Envelope bounds from Coulomb and oscillator tangents

(a) A particle in three dimensions has H = −∇² + V with V = (1/2) ln r − 1/r (ħ²/2m = 1). E(n, ℓ) is the level with n radial nodes and angular momentum ℓ. Enclose E(0, 2), E(1, 2) and E(1, 5).
(b) As in (a), with V = ln r − 1/r.
(c) As in (a), with V = 4 ln r − 1/r.

Bounds are rounded outwards (lower ones down, upper ones up). Percentage gaps come from the rounded numbers as printed.

(a) Here V′ = 1/(2r) + 1/r², and
  (r²V′)′ = 1/2 ≥ 0
  (V′/r)′ = −3/r⁴ − 1/r³ ≤ 0
So V is convex in −1/r and concave in r². It lies above each tangent A − Z/r, with levels A − Z²/(2n + 2ℓ + 2)², and below each tangent B + ω²r², with levels B + ω(4n + 2ℓ + 3).

E(0, 2). The best Coulomb contact solves r³V′ = 18, near r = 5.08. At r = 5, Z = r²V′ = 7/2 and A = V + rV′ = 1/2 + (1/2) ln 5, so E ≥ 1/2 + (1/2) ln 5 − (7/12)² > 0.964. For the oscillator r³V′ = 49/2 near 6.07. At r = 6, ω² = V′/(2r) = 1/108 and B = V − rV′/2 = (1/2) ln 6 − 1/2, so E ≤ (1/2) ln 6 − 1/2 + 7√(1/108) < 1.070.

E(1, 2). The best Coulomb contact solves r³V′ = 32, near r = 7.06. At r = 7, Z = r²V′ = 9/2 and A = V + rV′ = 1/2 + (1/2) ln 7, so E ≥ 1/2 + (1/2) ln 7 − (9/16)² > 1.156. For the oscillator r³V′ = 121/2 near 10.0. At r = 10, ω² = V′/(2r) = 3/1000 and B = V − rV′/2 = (1/2) ln 10 − 2/5, so E ≤ (1/2) ln 10 − 2/5 + 11√(3/1000) < 1.354.

E(1, 5). The best Coulomb contact solves r³V′ = 98, near r = 13.0. At r = 13, Z = r²V′ = 15/2 and A = V + rV′ = 1/2 + (1/2) ln 13, so E ≥ 1/2 + (1/2) ln 13 − (15/28)² > 1.495. For the oscillator r³V′ = 289/2 near 16.0. At r = 16, ω² = V′/(2r) = 9/8192 and B = V − rV′/2 = (1/2) ln 16 − 11/32, so E ≤ (1/2) ln 16 − 11/32 + 17√(9/8192) < 1.607.

The bounds, and their gap as a share of the state's kinetic energy, are
level | lower | upper | numerical (uncertified) | kinetic energy (uncertified) | gap
E(0, 2) | 0.964 | 1.070 | 1.0000 | 0.348 | 30%
E(1, 2) | 1.156 | 1.354 | 1.2356 | 0.320 | 62%
E(1, 5) | 1.495 | 1.607 | 1.5405 | 0.288 | 39%

(b) Here V′ = 1/r + 1/r², and
  (r²V′)′ = 1 ≥ 0
  (V′/r)′ = −3/r⁴ − 2/r³ ≤ 0
So V is convex in −1/r and concave in r².

E(0, 2). The best Coulomb contact solves r³V′ = 18, near r = 3.77. At r = 4, Z = r²V′ = 5 and A = V + rV′ = 1 + ln 4, so E ≥ 1 + ln 4 − (5/6)² = 11/36 + ln 4 > 1.69. For the oscillator r³V′ = 49/2 near 4.47. At r = 5, ω² = V′/(2r) = 3/125 and B = V − rV′/2 = ln 5 − 4/5, so E ≤ ln 5 − 4/5 + 7√(3/125) < 1.90.

E(1, 2). The best Coulomb contact solves r³V′ = 32, near r = 5.18. At r = 5, Z = r²V′ = 6 and A = V + rV′ = 1 + ln 5, so E ≥ 1 + ln 5 − (3/4)² = 7/16 + ln 5 > 2.04. For the oscillator r³V′ = 121/2 near 7.29. At r = 7, ω² = V′/(2r) = 4/343 and B = V − rV′/2 = ln 7 − 5/7, so E ≤ ln 7 − 5/7 + 11√(4/343) < 2.42.

E(1, 5). The best Coulomb contact solves r³V′ = 98, near r = 9.41. At r = 9, Z = r²V′ = 10 and A = V + rV′ = 1 + ln 9, so E ≥ 1 + ln 9 − (5/7)² = 24/49 + ln 9 > 2.68. For the oscillator r³V′ = 289/2 near 11.5. At r = 12, ω² = V′/(2r) = 13/3456 and B = V − rV′/2 = ln 12 − 5/8, so E ≤ ln 12 − 5/8 + 17√(13/3456) < 2.91.

The bounds, and their gap as a share of the state's kinetic energy, are
level | lower | upper | numerical (uncertified) | kinetic energy (uncertified) | gap
E(0, 2) | 1.69 | 1.90 | 1.765 | 0.632 | 33%
E(1, 2) | 2.04 | 2.42 | 2.205 | 0.595 | 64%
E(1, 5) | 2.68 | 2.91 | 2.778 | 0.553 | 42%

(c) Here V′ = 4/r + 1/r², and
  (r²V′)′ = 4 ≥ 0
  (V′/r)′ = −3/r⁴ − 8/r³ ≤ 0
So V is convex in −1/r and concave in r².

E(0, 2). The best Coulomb contact solves r³V′ = 18, near r = 2.00. At r = 2, Z = r²V′ = 9 and A = V + rV′ = 4 + 4 ln 2, so E ≥ 4 + 4 ln 2 − (3/2)² = 7/4 + 4 ln 2 > 4.52. For the oscillator r³V′ = 49/2 near 2.35. At r = 5/2, ω² = V′/(2r) = 44/125 and B = V − rV′/2 = 4 ln(5/2) − 13/5, so E ≤ 4 ln(5/2) − 13/5 + 7√(44/125) < 5.22.

E(1, 2). The best Coulomb contact solves r³V′ = 32, near r = 2.71. At r = 5/2, Z = r²V′ = 11 and A = V + rV′ = 4 + 4 ln(5/2), so E ≥ 4 + 4 ln(5/2) − (11/8)² > 5.77. For the oscillator r³V′ = 121/2 near 3.77. At r = 4, ω² = V′/(2r) = 17/128 and B = V − rV′/2 = 4 ln 4 − 19/8, so E ≤ 4 ln 4 − 19/8 + 11√(17/128) < 7.18.

E(1, 5). The best Coulomb contact solves r³V′ = 98, near r = 4.83. At r = 5, Z = r²V′ = 21 and A = V + rV′ = 4 + 4 ln 5, so E ≥ 4 + 4 ln 5 − (3/2)² = 7/4 + 4 ln 5 > 8.18. For the oscillator r³V′ = 289/2 near 5.89. At r = 6, ω² = V′/(2r) = 25/432 and B = V − rV′/2 = 4 ln 6 − 9/4, so E ≤ 4 ln 6 − 9/4 + 17√(25/432) < 9.01.

The bounds, and their gap as a share of the state's kinetic energy, are
level | lower | upper | numerical (uncertified) | kinetic energy (uncertified) | gap
E(0, 2) | 4.52 | 5.22 | 4.799 | 2.25 | 31%
E(1, 2) | 5.77 | 7.18 | 6.421 | 2.18 | 65%
E(1, 5) | 8.18 | 9.01 | 8.549 | 2.10 | 40%